Closed-form bounds for an acyclic C₁₃H₁₅ radical in the Hubbard model

The molecule is C₁₃H₁₅, with the SMILES [CH2]C=CC=CC(=C)C=CC=CC=C. Its 13 carbons, numbered in that order, have one π orbital each, and the 12 bonds are 1–2–…–7, 8–9–10–11–12–13 and 6–8. The Hamiltonian is H = −t Σ hᵢⱼ + U Σ nᵢ↑nᵢ↓, where hᵢⱼ = Σσ (c†ᵢσ cⱼσ + h.c.) hops along a bond. Here t = 1 and U = 2.4, so energies are in units of t.

We bracket E₀, the lowest energy of this finite lattice model with 13 π electrons, from the bond graph and its spectrum. Working figures are rounded, while bounds come from interval arithmetic.

Bounds are rounded outwards (lower ones down, upper ones up), and working figures to the nearest. Gaps and percentages come from the printed bounds, and a percentage after “at least” is rounded down.

The graph is bipartite, with the seven atoms 1, 3, 5, 7, 8, 10 and 12 on one sublattice and six on the other, so by Lieb's theorem the ground state has spin 1/2. Its adjacency matrix A has one zero eigenvalue, and the others are ±x, where y = x² solves y⁶ − 12y⁵ + 54y⁴ − 113y³ + 110y² − 43y + 4 = 0. So x = 2.0457, 1.7757, 1.5802, 1.1627, 0.8253 and 0.3631. Dropping the repulsion gives E₀ ≥ −2Σx ≥ −15.506.

Langer and Mattis's bound splits H − 7.8 by spin, into two copies of Tσ + 0.6Σsᵢ(nᵢσ − ½), where Tσ is one spin's hopping and sᵢ = 2nᵢ,−σ − 1 = ±1 is conserved. With s the diagonal matrix of those signs, each is at least −½tr√(A² + 0.36 − 0.6(As + sA)). Changing sign on one sublattice reverses only the last term, so by concavity it can be dropped:
E₀ ≥ 7.8 − tr√(A² + 0.36) ≈ 7.8 − 2(2.1319 + 1.8743 + 1.6903 + 1.3084 + 1.0204 + 0.7013) − 0.6 = −10.2532, and the certified bound is E₀ ≥ −10.254.

Counting closed walks avoids the eigenvalues. From tr A² = 24, Jensen's inequality gives E₀ ≥ 7.8 − 13√(24/13 + 0.36) ≥ −11.510. The graph has 12 bonds, 12 two-bond paths, 11 three-bond paths and one three-armed star, so tr A⁴ = 2×12 + 4×12 = 72 and tr A⁶ = 2×12 + 12×12 + 6×11 + 12×1 = 246. The Gauss rule with these moments of y = x² has nodes at the roots of 12y² − 49y + 24, 0.5691 and 3.5142, with weights 7.3630 and 5.6370. It can only overestimate √(y + 0.36), whose fourth derivative is negative, so E₀ ≥ −10.393, which recovers 89% of the 1.256 that Jensen lost.

For upper bounds, let the two spins fill the negative levels of −A with opposite staggered potentials ±Δ. At Δ = 0.6, with ω = √(x² + Δ²), each eigenvalue ±x contributes −x²/ω to the hopping energy and Δ/ω to the total staggered moment.

x | eigenvalues | ω | x²/ω | Δ/ω
2.0457 | 2 | 2.1319 | 1.9630 | 0.2814
1.7757 | 2 | 1.8743 | 1.6823 | 0.3201
1.5802 | 2 | 1.6903 | 1.4773 | 0.3550
1.1627 | 2 | 1.3084 | 1.0332 | 0.4586
0.8253 | 2 | 1.0204 | 0.6675 | 0.5880
0.3631 | 2 | 0.7013 | 0.1880 | 0.8556
0.0000 | 1 | 0.6000 | 0.0000 | 1.0000

The hopping energy is −14.0226, and the moment per atom is m = 0.51672. Each atom's double occupancy is (1 − mᵢ²)/4, and uneven moments only lower the total, so this spin-density wave's repulsion is at most 7.8(1 − m²) ≈ 5.7174, and E₀ ≤ −8.305. A self-consistent unrestricted determinant reaches −8.377, with |n↑ − n↓| = 0.74 (7), 0.67 (1, 13), 0.53 (5), 0.52 (8), 0.51 (3), 0.50 (11), 0.48 (10), 0.47 (9), 0.46 (4), 0.45 (2, 12) and 0.37 (6) on the atoms in brackets.

A product of singlets puts the two-electron ground state on 2–3, 4–5, 6–7, 8–9, 10–11 and 12–13 (1.2 − √5.44 = −1.1324 each), and leaves one electron on atom 1. The other six bonds average to zero, so E₀ ≤ −6.794.

With the unrestricted determinant, −10.254 ≤ E₀ ≤ −8.377, a gap of 22% of that state's binding energy from separate atoms. A matrix-product state of bond dimension 200 reaches −9.425, so at least 55% of that gap is on the upper side. Redoing the closed-form constructions at other U gives:

U | E₀ ≥ | ≤ spin-density wave | ≤ product of singlets | gap to the best of these
0.5 | −14.106 | −13.890 | −10.593 | 1.6%
1 | −12.893 | −12.291 | −9.369 | 4.9%
2 | −10.914 | −9.303 | −7.416 | 17%
4 | −8.159 | −5.590 | −4.970 | 46%
8 | −5.189 | −2.946 | −2.832 | 76%
16 | −2.873 | −1.493 | −1.477 | 92%